CH₃ torsion in 4-methylpyridine: the A–E splitting

The CH₃ group of 4-methylpyridine (SMILES Cc1ccncc1) turns about its C–C bond. In cm⁻¹, on 2π-periodic functions,

H = −5.49 d²/dφ² + V, V = 12(1 − cos 6φ)/2.

V was fitted to MP2/def2-TZVP energies along a relaxed scan, and F = 5.49 comes from the reduced moment of inertia; the rounded numbers define H.

H mixes the waves exp(imφ) only within a class of m modulo 6. Let E_A and E_E be the lowest levels for m ≡ 0 and m ≡ 1, and bound δ = E_E − E_A. All claims are about this model, not about experiment.

Bounds, including derived ones and any figure marked "at least", are rounded outwards (lower ones down, upper ones up). Widths and ratios come from the printed numbers.

With c = cos 6φ, V = 6 − 6c ≥ 0. The positive function exp(bc) has local energy Hψ/ψ = V + 197.64(bc − b²(1 − c²)). At b = 0.0302 that is 5.819744 − 0.031272c + 0.1802556c², least at c = 0.087, so by Barta's inequality both levels are at least 5.8183.

In plane waves the diagonal is 5.49m² + 6, and m is coupled to m ± 6 by −3. For E_E keep the 3 waves m = −5, 1, 7, whose diagonal entries are 143.25, 11.49, 275.01. The lowest eigenvector of this block is about (0.023, 1.000, 0.011), and gives E_E ≤ 11.387608.

Since V ≥ 0 and E_E ≤ 11.4, on the omitted waves H − E_E is at least the diagonal matrix 5.49m² − 11.4, which is 652.89 at m = −11 and 916.41 at m = 13, and larger beyond. Eliminating them (a Schur complement) therefore takes at most Σₘ H_am H_mb/(5.49m² − 11.4) from the block, as a matrix in a and b. The corners lose 3²/652.89 = 0.013785 at m = −5 and 3²/916.41 = 0.0098209 at m = 7. With 11.387598 subtracted from its diagonal, the lowered block has the positive pivots 131.8, 0.03414, 0.0069. So E_E ≥ 11.387598.

Keeping more waves of least |m| in each class gives:

waves | E_A | E_E | δ | width/final δ | time
1 | [5.906, 6.000] | [11.38, 11.50] | [5.38, 5.60] | 0.040 | 2 ms
3 | [5.908961, 5.908968] | [11.387598, 11.387608] | [5.478630, 5.478647] | 3.1×10⁻⁶ | 8 ms
5 | [5.908962, 5.908963] | [11.387598, 11.387599] | [5.478635, 5.478637] | 3.7×10⁻⁷ | 20 ms

Barta's bound misses E_A by 0.091, or 0.017 times δ, and the Schur bound overtakes it with 1 wave. The two levels' brackets separate with 1 wave. For 4-methylpyridine the splitting is 164.24 to 164.25 GHz, 0.998 of the free rotor's value 5.49 cm⁻¹.

Changing one thing at a time:

change | waves | E_A | δ | lower end/5.478635
CD₃ (F = 2.85) | 5 | [5.8248, 5.8249] | [2.828, 2.829] | 0.516
CT₃ (F = 1.97) | 5 | [5.7469, 5.7470] | [1.938, 1.939] | 0.354
coefficient 12 lowered to 10 | 5 | [4.9367, 4.9368] | [5.482, 5.483] | 1.00
coefficient 12 raised to 14 | 5 | [6.8761, 6.8762] | [5.474, 5.475] | 0.999

Second-order perturbation theory in the coupling 3 gives 5.49 − (3²/5.49)(1/24 + 1/48 − 2/36) = 5.4786157, which is too low by at least 1.9×10⁻⁵.

Gaps and ratios use the printed bounds unless stated. Intermediate decimals and uncertified values are each rounded from full precision. The final splitting is the row with 5 waves.